The best order of 5 unequal line charges in a linear harmonic trap

5 classical particles move on the x axis: 2 of kind A (charge q = 1, trap energy 0.5x²), 2 of kind B (charge q = 2, trap energy x²) and 1 of kind C (charge q = 3, trap energy 1.5x²). A pair at distance r adds −qq′ ln r. Find the order in the ground state, and enclose its energy E₀.

Bounds, including the cost of other orders, are rounded outwards (lower ones down, upper ones up), and the closest rival's energy down and its slack up. Percentages come from the printed bounds.

Clusters first. Write each trap energy as kx²/2. The k total 9, so Lagrange's identity bounds the trap energy below by Σ_pairs kk′r²/18, and each pair can be minimized alone.
pair | number | energy | best r | minimum
AA | 1 | (1/18)r² − ln r | 3 | −0.5986
AB | 4 | (1/9)r² − 2 ln r | 3 | −1.1972
AC | 2 | (1/6)r² − 3 ln r | 3 | −1.7958
BB | 1 | (2/9)r² − 4 ln r | 3 | −2.3944
BC | 2 | (1/3)r² − 6 ln r | 3 | −3.5917
So E₀ ≥ −18.56. The sum of a triple's three such pair energies has the minimum (certified as below) ABA −2.511 (×2), ACA −3.635 (×1), ABB −3.978 (×2), ACB −5.617 (×4), BCB −7.873 (×1). Each pair lies in 3 triples, and dividing the total by 3 gives E₀ ≥ −15.66. The 5 clusters of 4, divided by 3, give −13.60.

In a fixed order each pair energy is convex in x′ − x, so it lies above its tangent at trial positions, a constant force qq′/r. The particles then decouple. With G the net force on one from the others, minimizing kx²/2 − Gx gives E ≥ E_trial − Σ (kx − G)²/(2k) for that whole order. Take ABCBA at −3.07, −1.74, 0, 1.74, 3.07. For each later particle, a row gives the distance, the pair energy and the force on that particle.
A₁ | 1.33, −0.570358, 1.5038 | 3.07, −3.365033, 0.9772 | 4.81, −3.141394, 0.4158 | 6.14, −1.814825, 0.1629
B₂ | 1.74, −3.323311, 3.4483 | 3.48, −4.988129, 1.1494 | 4.81, −3.141394, 0.4158
C₃ | 1.74, −3.323311, 3.4483 | 3.07, −3.365033, 0.9772
B₄ | 1.33, −0.570358, 1.5038
particle | G | kx | slack
A₁ | −3.0597 | −3.07 | 5.3×10⁻⁵
B₂ | −3.5097 | −3.48 | 0.00022
C₃ | 0 | 0 | 0
B₄ | 3.5097 | 3.48 | 0.00022
A₅ | 3.0597 | 3.07 | 5.3×10⁻⁵
The rows' pair energies sum to −8.89161 − 11.452834 − 6.688344 − 0.570358, and the trap adds 15.480100. The minimum for ABCBA is therefore in [−12.12360, −12.12304].

trial for ABCBA | lower | upper | gap/(Σ_pairs qq′)
equal spacing 1.5 from −3, matched to the equilibrium | −12.9 | −11.7 | 3.9%
equilibrium rounded to 0.1 | −12.165 | −12.105 | 0.19%
equilibrium rounded to 0.01 | −12.12360 | −12.12304 | 0.0018%
equilibrium rounded to 0.001 | −12.1232073 | −12.1232058 | 4.8×10⁻⁶%
Here Σ_pairs qq′ = 31. Measured from the final upper bound, the cluster bounds leave 21%, 11% and 4.8%.

The closest rival, ABBCA, taken at −3.1, −1.8, −0.3, 1.4, 3, has the unbalanced forces 0.017, 0.18, −0.155, −0.004, 0.062, so it can't go below its energy less its slack, −12.0492 − 0.0162 = −12.0654. Certifying all 16 orders (up to reflection) at their equilibria, in interval arithmetic, took 0.01 s.
rank | order | spacings | E, at least
1 | ABCBA | 1.32, 1.74, 1.74, 1.32 | −12.1232064
2 | ABBCA | 1.31, 1.46, 1.72, 1.62 | −12.0541
3 | AACBB | 0.98, 1.44, 1.71, 1.56 | −12.0249
4 | ABCAB | 1.32, 1.74, 1.39, 1.22 | −12.015
5 | AABCB | 0.96, 1.16, 1.70, 1.86 | −12.008
6 | ABACB | 1.31, 1.13, 1.36, 1.85 | −11.973
7 | ACBAB | 1.62, 1.71, 1.12, 1.20 | −11.935
8 | ACABB | 1.62, 1.37, 1.11, 1.54 | −11.921
9 | BACAB | 1.22, 1.39, 1.39, 1.22 | −11.905
10 | BAACB | 1.19, 0.81, 1.35, 1.85 | −11.843
11 | AABBC | 0.96, 1.15, 1.41, 1.77 | −11.822
12 | ABBAC | 1.31, 1.44, 1.10, 1.43 | −11.791
13 | ABABC | 1.30, 1.11, 1.09, 1.77 | −11.776
14 | BABAC | 1.20, 1.10, 1.09, 1.42 | −11.669
15 | BAABC | 1.18, 0.80, 1.07, 1.76 | −11.643
16 | BBAAC | 1.53, 1.08, 0.79, 1.41 | −11.635
The first equilibrium's energy is at most −12.1232063. So −12.1232064 ≤ E₀ ≤ −12.1232063, and the ground state is ABCBA. Any inequivalent order costs at least 0.069 more, about 0.22% of Σ_pairs qq′.